A band-filling lower bound for the infinite-U Hubbard model on the chain at n = 2/3

Spin-½ electrons move on an infinite one-dimensional lattice, and the operators c are projected so that no site is doubly occupied. The bonds are j–(j+1). Each site has two bonds.

  H = −Σ_bonds t T_ij,

with T_ij = Σ_σ (c†_iσ c_jσ + h.c.) and n_i = n_i↑ + n_i↓. Here t = 1. There are n = 2/3 electrons per site, and e is the ground-state energy per site. How well does Pauli's principle for the projected operators bound e?

Bounds are rounded outwards (lower ones down, upper ones up), and a tiny safety margin can shift even round values. Gaps and percentages come from the printed numbers.

All sites are equivalent, so a ground state averaged over lattice symmetries and spin rotations has ⟨n_iσ⟩ = 1/3. The projected operators obey {c_iσ, c†_jσ} = δ_ij (1 − n_i,−σ), so a level ε of the hopping matrix holds at most 2/3 of an electron of each spin. For any μ,
  e ≥ (2/3)μ + 2 avg f(ε), with f = min(0, τ) and τ = (2/3)(ε − μ),
where avg is the mean over the levels.

The band is ε = −2 cos k. Let w sum the products of t over the walks of j steps from the origin to each site. By j:
    1: 1 on (−1), (1). Σw² = 2.
    2: 2 on (0); 1 on (−2), (2). Σw² = 6.
    3: 3 on (−1), (1); 1 on (−3), (3). Σw² = 20.
    4: 6 on (0); 4 on (−2), (2); 1 on (−4), (4). Σw² = 70.
    5: 10 on (−1), (1); 5 on (−3), (3); 1 on (−5), (5). Σw² = 252.
    6: 20 on (0); 15 on (−2), (2); 6 on (−4), (4); 1 on (−6), (6). Σw² = 924.
The moment M_j = avg ε^j is (−1)^j w at the start, and M_2j = Σw². So M_2 = 2, M_4 = 6, M_6 = 20 and M_8 = 70, and odd ones vanish.

A site's |t| add up to 2, so x = ε/2 lies in [−1, 1], and any polynomial p(x) ≤ f there gives a bound. It suffices that p ≤ 0 and p ≤ τ, which exact root isolation confirms. The mean of x^j is M_j/2^j.
  μ = 0: τ = (2/3)ε, p = −0.471x² + 0.667x − 0.237, and 0 + 2(−0.237 − 0.471 × 0.5) gives e ≥ −0.9450.
  μ = 0: τ = (2/3)ε, p = 0.297x⁴ − 0.815x² + 0.667x − 0.15, and 0 + 2(−0.15 − 0.815 × 0.5 + 0.297 × 0.375) gives e ≥ −0.8923.
  μ = 0: τ = (2/3)ε, p = −0.422x⁶ + 0.994x⁴ − 1.135x² + 0.667x − 0.11, and 0 + 2(−0.11 − 1.135 × 0.5 + 0.994 × 0.375 − 0.422 × 0.3125) gives e ≥ −0.8733.
For the last, with each entry rounded from its exact value:
ε | τ | f | p
−2 | −1.333 | −1.333 | −1.340
−1.5 | −1.000 | −1.000 | −1.009
−1 | −0.667 | −0.667 | −0.672
−0.5 | −0.333 | −0.333 | −0.344
0 | 0 | 0 | −0.110
0.5 | 0.333 | 0 | −0.010
1 | 0.667 | 0 | −0.005
1.5 | 1.000 | 0 | −0.009
2 | 1.333 | 0 | −0.006

Upper bounds come from trial states. Uncorrelated sites, filled at random, have energy 0. A Fermi sea with one fixed spin direction on each site (a net spin of 0.33 per site) gives e ≤ −0.5513. Matrix-product states of bond dimension 16 and 40 give e ≤ −0.5512 and −0.5513. A gap is the distance from a lower bound to −0.5513, relative to the energy 0.5513 gained over the uncorrelated sites.

Higher degrees use longer walks:
highest degree allowed | μ | lower bound | gap | seconds
2 | 0 | −0.9450 | 71% | 0.1
4 | 0 | −0.8923 | 62% | 0.1
6 | 0 | −0.8733 | 58% | 0.1
8 | 0 | −0.8630 | 57% | 0.1
12 | 0 | −0.8560 | 55% | 0.2
16 | 0 | −0.8532 | 55% | 0.2
24 | 0 | −0.8509 | 54% | 0.5

Without the projection, the degree-24 bound on the free band is −1.1054, a gap of 101%. The table's last row closes 46% of that.

Anderson's bound instead spreads one cell of H − μN over equivalent terms of an operator h on the sites 0 1 2 3 4 5, numbered from 1, and takes its lowest level over all particle numbers. The best weights, at μ = 1.2, round to
  h = −0.17(T_12 + T_56)/2 − 0.5(T_23 + T_45)/2 − 0.33 T_34 − 0.11(n_1 + n_6)/2 − 0.4(n_2 + n_5)/2 − 0.69(n_3 + n_4)/2.
With 0, 1, 2, … electrons the lowest levels are about 0.00, −0.78, −1.17, −1.33, −1.377, −1.370, −1.20. The proved minimum gives e ≥ −1.3774 + 1.2 × 2/3 = −0.5774.
Below, n varies, and new upper bounds are from mean-field states.
n | no projection | degree 24 | cluster | upper bound
1/8 | −0.2489 | −0.2487 | −0.2501 | −0.2436
1/4 | −0.4885 | −0.4845 | −0.4638 | −0.4501
1/2 | −0.9026 | −0.8291 | −0.6667 | −0.6366
2/3 | −1.1054 | −0.8509 | −0.5774 | −0.5513
3/4 | −1.1792 | −0.7589 | −0.4638 | −0.4501
7/8 | −1.2521 | −0.4615 | −0.2501 | −0.2436
The cluster beats the degree-24 bound at n = 1/4, 1/2, 2/3, 3/4 and 7/8.

Result: −0.5774 ≤ e ≤ −0.5513, a gap of 4.7%. The lower bound comes from the cluster, as worked above.